Is there a gap in a qutrit chain with the moves 01 ↔ 10 and 11 ↔ 20?

Each site of an infinite chain has the states |0⟩, |1⟩, |2⟩, and H = Σhᵢ, where hᵢ acts on 2 consecutive sites as P₁ + P₂ + P₃, with orthogonal projectors on
P₁: |01⟩ − 2|10⟩
P₂: 2|11⟩ − |20⟩
P₃: |12⟩
Bound Δ, the infimum of the positive spectrum over all finite defects and domain walls between zero-energy states.

All bounds are rounded outwards (lower ones down, upper ones up). The percentage width comes from the printed bounds, as does the percentage after “at least”, which is rounded down.

The moves conserve the count N(1) + 2N(2). Up to period 3, the repeating patterns on which no term acts are 0 and 2.

Upper bounds. H maps a finite defect in such patterns only to other shapes and positions of it, and any positive level among these is at least Δ (z is the Bloch phase per step, tried at ±1). A search of hundreds of defects for low levels gave these examples:
- …000 1 000… only hops, in steps of 1. On it 5H = 5 − 2z − 2z⁻¹. At z = 1 this is 1/5.
- …222 0 222… and …222 11 222… form a closed class, which stays in place. On it 5H = [[1,−2], [−2,9]]. Here the lowest level is (5 − 2√5)/5 ≤ 0.1056.
- …222 00 222… belongs to a closed class of 9 shapes, which stays in place. Here the lowest level is at most 0.08757.
- …000 2 000… reaches more than 1000 shapes. Keeping 3, 10, 40, 200, 1000 of them, always adding the narrowest neighbour (widths up to 3, 10, 40, 200, 1000), and minimizing ⟨H²⟩/⟨H⟩, which ignores zero modes, gives Δ ≤ 0.106, 0.0766, 0.0766, 0.0766, 0.0766, the last at z = 1.

On 3 sites, h₁+h₂ splits the strings on which it acts into connected classes:
001 010 100: [[1,−2,0], [−2,5,−2], [0,−2,4]]/5, eigenvalues 0, 3/5, 7/5
011 020 101 110 200: [[5,−2,−2,0,0], [−2,1,0,0,0], [−2,0,5,−2,0], [0,0,−2,8,−2], [0,0,0,−2,1]]/5, characteristic polynomial x(625x⁴ − 2500x³ + 3150x² − 1300x + 89), eigenvalues 0, 0.0847, 0.650, 1.35, 1.92
012 102: [[6,−2], [−2,4]]/5, characteristic polynomial 5x² − 10x + 4, eigenvalues (5 − √5)/5, (5 + √5)/5
111 120 201 210: [[8,−2,−2,0], [−2,6,0,0], [−2,0,2,−2], [0,0,−2,4]]/5, characteristic polynomial 125x⁴ − 500x³ + 640x² − 280x + 16, eigenvalues 0.0668, 0.904, 1.10, 1.93
112 202: [[9,−2], [−2,1]]/5, characteristic polynomial 5x² − 10x + 1, eigenvalues (5 − 2√5)/5, (5 + 2√5)/5
121 (and 2 more with this spectrum): 1
211 220: [[4,−2], [−2,1]]/5, eigenvalues 0, 1

Lower bounds. Let εₘ be the least nonzero level of m consecutive terms with open ends. Terms more than 1 apart commute, so their products are ≥ 0, and ‖h‖ ≤ 1. Squaring the block and adding its translates, as Knabe did, then gives Δ ≥ (mεₘ − 1)/(m − 1), which no length below makes positive. More flexibly, a semidefinite program makes Σᵢⱼhᵢhⱼ/(m − |i − j|) − γΣhᵢ/m + Y⊗1 − 1⊗Y ≥ 0 on the block, where Y acts on the excited states of m − 1 terms, within each class of strings that they connect. Over all translates Y cancels and only distant products are missing, so H² ≥ γH and Δ ≥ γ.
m | largest matrix | εₘ ≥ | in the class of | unknowns in Y | γ | seconds
2 | 5 | 0.0668 | 111 | 3 | fails (≈ −0.84) | 0.02
3 | 12 | 0.0668 | 2111 | 33 | fails (≈ −0.015) | 0.05
4 | 30 | 0.0668 | 02111 | 233 | 0.0523 | 0.4
5 | 76 | 0.0667 | 000111 | 1524 | 0.0687 | 3
6 | 196 | 0.0667 | 0000111 | – | not run | 0.3

What mattered at m = 5. Each version of that inequality is limited by a worst block state (uncertified), whose products at distance 0, 1, … add up to about the best γ, in units of its energy. With Y = 0 it has ≈0, ≈0, ≈0, 50, 50% of its energy on successive terms (averaged over degenerate states), whereas Y forces equal shares.
version | % of its energy in the leading parts of h | products by distance | γ
Y = 0 | P₂: 87, P₃: 11, P₁: 2 | 1.000, −1.167, ≈0, ≈0, ≈0 | none
no products beyond distance 1 | P₁: 65, P₂: 35 | 1.000, −1.158 | none
full | P₁: 66, P₂: 34 | 1.0000, −0.9419, 0.0095, 0.0010, 0.0002 | 0.0687

So 0.0687 ≤ Δ ≤ 0.0766, a width of 10% of the upper bound. The level ε₆ ≤ 0.0668, with <1, 1, 2, 9, 49, 39% of its energy on successive terms, lies at least 2.7% below Δ: the ends put it inside the bulk gap.